Testing whether energies add for a linear rotor in an axial field

(a) A linear rotor has H = L² + V with V = −2 cos²θ + cos⁴θ, in units of its rotational constant. E₀ is its lowest energy. The ground state has no node, so work among functions of θ alone. Here ∇²ψ = ψ″ + ψ′ cot θ, with weight sin θ. With c = cos θ ∈ [−1, 1], V = c⁴ − 2c². Let e₁ and e₂ be the corresponding energies with V replaced by V₁ = −2c² and by V₂ = c⁴. Prove or refute the claim E₀ ≥ e₁ + e₂.
(b) As in (a), with V = −2 cos²θ + 4 cos⁴θ (which becomes 4c⁴ − 2c²), V₁ = 4c⁴ and V₂ = −2c².

Bounds are rounded outwards (lower ones down, upper ones up). Percentages and bounds on e₁ + e₂ come from the rounded numbers as printed.

(a) Adding the two Hamiltonians counts the kinetic energy twice, so the claim is not automatic. For real W(θ), integrating ‖ψ′ + Wψ‖² by parts gives H = A†A + U, with A = d/dθ + W and U = V + div W − W², where div W = W′ + W cot θ. As A†A ≥ 0, H ≥ inf U, and a number lies under U if the difference can be written with no negative term.

For V₁. Take ψ = 1 + c²/2, so that ψ′ = −c sin θ. Averaging over the normalized measure, ⟨cⁿ⁺²⟩/⟨cⁿ⟩ = (n + 1)/(n + 3) and odd moments vanish, so ⟨c²⟩ = 1/3, ⟨c⁴⟩ = 1/5 and ⟨c⁶⟩ = 1/7. Then
  norm = ⟨c⁴/4 + c² + 1⟩ = 1/20 + 1/3 + 1 = 83/60
  kinetic = ⟨−c⁴ + c²⟩ = −1/5 + 1/3 = 2/15
  potential = ⟨−c⁶/2 − 2c⁴ − 2c²⟩ = −1/14 − 2/5 − 2/3 = −239/210
and e₁ ≤ (2/15 − 239/210)/(83/60) = −422/581 < −0.726.

For V₂. Take ψ = 1 − c²/6, so that ψ′ = (c/3) sin θ. Averaging over the normalized measure, ⟨cⁿ⁺²⟩/⟨cⁿ⟩ = (n + 1)/(n + 3) and odd moments vanish, so ⟨c²⟩ = 1/3, ⟨c⁴⟩ = 1/5, ⟨c⁶⟩ = 1/7 and ⟨c⁸⟩ = 1/9. Then
  norm = ⟨c⁴/36 − c²/3 + 1⟩ = 1/180 − 1/9 + 1 = 161/180
  kinetic = ⟨−c⁴/9 + c²/9⟩ = −1/45 + 1/27 = 2/135
  potential = ⟨c⁸/36 − c⁶/3 + c⁴⟩ = 1/324 − 1/21 + 1/5 = 1763/11340
and e₂ ≤ (2/135 + 1763/11340)/(161/180) = 1931/10143 < 0.191.

For V. With W = (bc³ + ac) sin θ, U = b²c⁸ + (2ab − b²)c⁶ + (a² − 2ab + 5b + 1)c⁴ + (−a² + 3a − 3b − 2)c² − a, and inf U is largest near a = 0.482 and b = −0.228. For W = (c/2 − c³/4) sin θ,
  div W = −5c⁴/4 + 9c²/4 − 1/2 and W² = −c⁸/16 + 5c⁶/16 − c⁴/2 + c²/4
  U = c⁸/16 − 5c⁶/16 + c⁴/4 − 1/2
  U + 1/2 = c⁸/16 − 5c⁶/16 + c⁴/4 = c⁴(1 − c²)(1/4 − c²/16) ≥ 0
so E₀ ≥ −1/2 = −0.5.

So e₁ + e₂ ≤ −0.535 < −0.500 ≤ E₀, and the claim is true here. Numerically (uncertified) e₁ ≈ −0.7294, e₂ ≈ 0.1893 and E₀ ≈ −0.4866, so the sum is off by 10% of the zero-point energy (0.513).

(b) For V₁. Take ψ = 1 − 2c²/5, so that ψ′ = (4c/5) sin θ. Averaging over the normalized measure, ⟨cⁿ⁺²⟩/⟨cⁿ⟩ = (n + 1)/(n + 3) and odd moments vanish, so ⟨c²⟩ = 1/3, ⟨c⁴⟩ = 1/5, ⟨c⁶⟩ = 1/7 and ⟨c⁸⟩ = 1/9. Then
  norm = ⟨4c⁴/25 − 4c²/5 + 1⟩ = 4/125 − 4/15 + 1 = 287/375
  kinetic = ⟨−16c⁴/25 + 16c²/25⟩ = −16/125 + 16/75 = 32/375
  potential = ⟨16c⁸/25 − 16c⁶/5 + 4c⁴⟩ = 16/225 − 16/35 + 4/5 = 652/1575
and e₁ ≤ (32/375 + 652/1575)/(287/375) = 3932/6027 < 0.653.

For V₂. Take ψ = 1 + c²/2, so that ψ′ = −c sin θ. Averaging over the normalized measure, ⟨cⁿ⁺²⟩/⟨cⁿ⟩ = (n + 1)/(n + 3) and odd moments vanish, so ⟨c²⟩ = 1/3, ⟨c⁴⟩ = 1/5 and ⟨c⁶⟩ = 1/7. Then
  norm = ⟨c⁴/4 + c² + 1⟩ = 1/20 + 1/3 + 1 = 83/60
  kinetic = ⟨−c⁴ + c²⟩ = −1/5 + 1/3 = 2/15
  potential = ⟨−c⁶/2 − 2c⁴ − 2c²⟩ = −1/14 − 2/5 − 2/3 = −239/210
and e₂ ≤ (2/15 − 239/210)/(83/60) = −422/581 < −0.726.

For V. With W = ac³ sin θ, U = a²c⁸ − a²c⁶ + (5a + 4)c⁴ − (3a + 2)c², and inf U is largest near a = −1.00. For W = −c³ sin θ,
  div W = 3c² − 5c⁴ and W² = c⁶ − c⁸
  U = c⁸ − c⁶ − c⁴ + c²
  U = c²(1 − c²)²(c² + 1) ≥ 0
so E₀ ≥ 0.

So e₁ + e₂ ≤ −0.073 < 0.000 ≤ E₀, and the claim is true here. Numerically (uncertified) e₁ ≈ 0.6509, e₂ ≈ −0.7294 and E₀ ≈ 0.1021, so the sum is off by 51% of the zero-point energy (0.352).